Ternary alloy on the strained honeycomb lattice: how to share the energy among clusters

The infinite strained honeycomb lattice has sites (0,0), (0,2), repeated with periods (1,3) and (−1,3), with metric R² = 4x² + y². Each site holds an atom X, Y or Z. An X or Y has the energy −μ, and a pair of them has V, labelled by its symmetry class and species. Z has no energy.

class | R² | example | pairs per site
1 | 4 | (0,0) to (0,2) | 1/2
2 | 5 | (1,−1) to (0,0) | 1

Bound the ground-state energy per site, E₀, for (V₁_XX, V₁_YY, V₁_XY, V₂_XX, V₂_YY, V₂_XY, μ_X, μ_Y) = (3, 2, −1, −1, 1, 1, 2, 1), (20, −15, −4, −5, 16, 5, 4, 3) and (4, 4, −1, 1, 2, 3, 1, 1).

With θ and P the fractions of sites and of ordered pairs that hold those species, the energy per site is E = (1/2)V₁_XX P₁_XX + (1/2)V₁_YY P₁_YY + V₁_XY P₁_XY + V₂_XX P₂_XX + V₂_YY P₂_YY + 2V₂_XY P₂_XY − μ_X θ_X − μ_Y θ_Y. If a cluster's energy ε averages to E over its symmetry images, then E₀ ≥ min ε. Equal shares divide each coefficient by the number of such terms in the cluster. Optimized shares, from a linear program, move weight between terms that are congruent under the lattice's symmetries. Consistent marginals also allow differences of congruent products that are not in H, which average to zero too. Every bound is checked exactly on all states. The clusters need not be nested, and a site's letter also stands for its value.

sites | cluster | terms in θ_X, θ_Y, P₁_XX, P₁_YY, P₁_XY, P₂_XX, P₂_YY, P₂_XY | states up to symmetry
4 | a (−1,−1), b (1,−1), c (0,0), d (0,2) | 4, 4, 1, 1, 2, 2, 2, 4 | 54
6 | a (1,−1), b (0,0), c (2,0), d (0,2), e (2,2), f (1,3) | 6, 6, 2, 2, 4, 4, 4, 8 | 216

For (3, 2, −1, −1, 1, 1, 2, 1), take species Y where y ≡ 2 mod 6; species Z for 3; otherwise species X (4-site cell). Its moments (θ_X, θ_Y, P₁_XX, P₁_YY, P₁_XY, P₂_XX, P₂_YY, P₂_XY) are (1/2, 1/4, 0, 0, 1/4, 1/2, 0, 0), so E₀ ≤ −2. The table gives a lowest state of each cluster under equal shares, and its lower bounds. Gaps, in brackets, are relative to the ordering energy (a uniformly random configuration’s energy minus this one’s), −11/18 + 2 = 25/18. Consistent marginals gain nothing over optimized shares on these clusters.

sites | lowest state | equal | optimized
4 | XXXY | −13/4 (90%) | −2
6 | ZYYXXX | −7/3 (24%) | −2

So E₀ = −2. On 4 sites equal shares pick XXXY, which, averaged over the cluster's symmetries, gives ⟨aʸ⟩ = 0 but ⟨dʸ⟩ = 1 (aˣ is 1 if a holds X, and otherwise 0), although these are congruent.

For (20, −15, −4, −5, 16, 5, 4, 3), take species Y where y ≡ 0, 2 mod 9; species X for 5, 6; otherwise species Z (6-site cell). Its moments are (1/3, 1/3, 0, 1/3, 0, 1/3, 0, 0), so E₀ ≤ −13/2. Gaps, in brackets, are relative to the ordering energy, −1/6 + 13/2 = 19/3. Consistent marginals gain nothing over optimized shares on these clusters.

sites | lowest state | equal | optimized
4 | XXXY | −43/4 (67%) | −13/2
6 | ZYYYYZ | −19/2 (47%) | −13/2

So E₀ = −13/2.

For (4, 4, −1, 1, 2, 3, 1, 1), take species Y where y ≡ 0 mod 6; species X for 2; otherwise species Z (4-site cell). Its moments are (1/4, 1/4, 0, 0, 1/4, 0, 0, 0), so E₀ ≤ −3/4. Gaps, in brackets, are relative to the ordering energy, 2/3 + 3/4 = 17/12. Consistent marginals gain nothing over optimized shares on these clusters.

sites | lowest state | equal | optimized
4 | ZZXY | −1 (18%) | −3/4
6 | ZXXYYZ | −7/6 (29%) | −3/4

So E₀ = −3/4.

The linear programs took 0.06 s on 4 sites and 0.08 s on 6 sites.